Completing the square for a linear-plus-cubic potential in three dimensions

(a) A particle in three dimensions has H = −∇² + V with V = 4r³ + r/4 (ħ²/2m = 1). E₀ is its lowest energy. Bound E₀ from below by factorizing H, and from above by a trial state.
(b) As in (a), with V = 4r³ + 2r.

Bounds are rounded outwards (lower ones down, upper ones up). Gaps, and the percentages by which bounds miss, come from the rounded numbers as printed.

(a) The ground state has no node, so work among radial states. Here ∇²ψ = ψ″ + 2ψ′/r, with weight r².

For real W(r), integrating ‖ψ′ + Wψ‖² by parts gives H = A†A + U, with A = d/dr + W and U = V + div W − W², where div W = W′ + 2W/r (it is enough to treat ψ that vanish near r = 0). As A†A ≥ 0, E₀ ≥ inf U, and a number lies under U if the difference can be written with no negative term.

With W = ar, U = 4r³ − a²r² + r/4 + 3a, and inf U is largest near a = 2.25. For W = 7r/3,
  div W = 7 and W² = 49r²/9
  U = 4r³ − 49r²/9 + r/4 + 7
  U − 17/3 = 4r³ − 49r²/9 + r/4 + 4/3 = 4r(r − 5/6)² + (11/9)(r − 91/88)² + 167/6336 ≥ 0
so E₀ ≥ 17/3 > 5.666.

With W = kr + b + a/r, U = 4r³ − k²r² + (1/4 − 2bk)r − 2ak − b² + 3k + (2b − 2ab)/r + (a − a²)/r², and inf U is largest near a = 0.0931, b = −0.405 and k = 2.66. For W = 27r/10 − 9/20 + 9/(80r),
  div W = 81/10 − 9/(10r) + 9/(80r²) and W² = 729r²/100 − 243r/100 + 81/100 − 81/(800r) + 81/(6400r²)
  U = 4r³ − 729r²/100 + 67r/25 + 729/100 − 639/(800r) + 639/(6400r²)
  r²(U − 95/16) = 4r⁵ − 729r⁴/100 + 67r³/25 + 541r²/400 − 639r/800 + 639/6400 = (r − 1/4)²[4r(r − 7/8)² + (171/100)(r − 23/24)² + 33/6400] + r/400 + 7/5120 ≥ 0
so E₀ ≥ 95/16 > 5.937.

Upper bound. The mean energy of any trial state is at least E₀. The state ψ = e^(−a²r²/2) has ⟨rⁿ⁺²⟩/⟨rⁿ⟩ = (n + 3)/(2a²) and ⟨r⟩ = 2/(√π·a), and kinetic energy 3a²/2. So ⟨H⟩ = 3a²/2 + 16/(√π·a³) + 1/(2√π·a), which has a minimum near a = 1.56, and a = 19/12 gives E₀ ≤ 361/96 + 27648/(6859√π) + 6/(19√π) < 6.213.

So 5.937 ≤ E₀ ≤ 6.213, a gap of 4.5% of the zero-point energy. Numerically (uncertified) E₀ ≈ 6.1907. On the same scale the lower bounds 5.666 and 5.937 miss it by 8.5% and 4.1%, and the upper by 0.36%. In the numerical state, and for the last W, ⟨A†A⟩ makes up 8% of E₀ − 95/16 and ⟨U − 95/16⟩ the other 92%.

(b) With W = ar, U = 4r³ − a²r² + 2r + 3a, and inf U is largest near a = 2.44. For W = 5r/2,
  div W = 15/2 and W² = 25r²/4
  U = 4r³ − 25r²/4 + 2r + 15/2
  U − 57/8 = 4r³ − 25r²/4 + 2r + 3/8 = (r − 5/6)²(4r + 13/42) + (3/28)(r − 11/9)² ≥ 0
so E₀ ≥ 57/8 = 7.125.

With W = kr + b + a/r, U = 4r³ − k²r² + (2 − 2bk)r − 2ak − b² + 3k + (2b − 2ab)/r + (a − a²)/r², and inf U is largest near a = 0.0563, b = −0.233 and k = 2.70. For W = 21r/8 − 3/16 + 1/(20r),
  div W = 63/8 − 3/(8r) + 1/(20r²) and W² = 441r²/64 − 63r/64 + 381/1280 − 3/(160r) + 1/(400r²)
  U = 4r³ − 441r²/64 + 191r/64 + 9699/1280 − 57/(160r) + 19/(400r²)
  r²(U − 289/40) = 4r⁵ − 441r⁴/64 + 191r³/64 + 451r²/1280 − 57r/160 + 19/400 = (r − 4/5)²[4r(r − 1/4)² + (1543/1024)(r − 318/1543)² + 1009/98752] + 13r⁴/5120 + 41r³/6400 ≥ 0
so E₀ ≥ 289/40 = 7.225.

Upper bound. The state ψ = e^(−a²r²/2) has ⟨rⁿ⁺²⟩/⟨rⁿ⟩ = (n + 3)/(2a²) and ⟨r⟩ = 2/(√π·a), and kinetic energy 3a²/2. So ⟨H⟩ = 3a²/2 + 16/(√π·a³) + 4/(√π·a), which has a minimum near a = 1.62, and a = 8/5 gives E₀ ≤ 96/25 + 125/(32√π) + 5/(2√π) < 7.455.

So 7.225 ≤ E₀ ≤ 7.455, a gap of 3.1% of the zero-point energy. Numerically (uncertified) E₀ ≈ 7.4437. On the same scale the lower bounds 7.125 and 7.225 miss it by 4.3% and 2.9%, and the upper by 0.15%. In the numerical state, and for the last W, ⟨A†A⟩ makes up 7% of E₀ − 289/40 and ⟨U − 289/40⟩ the other 93%.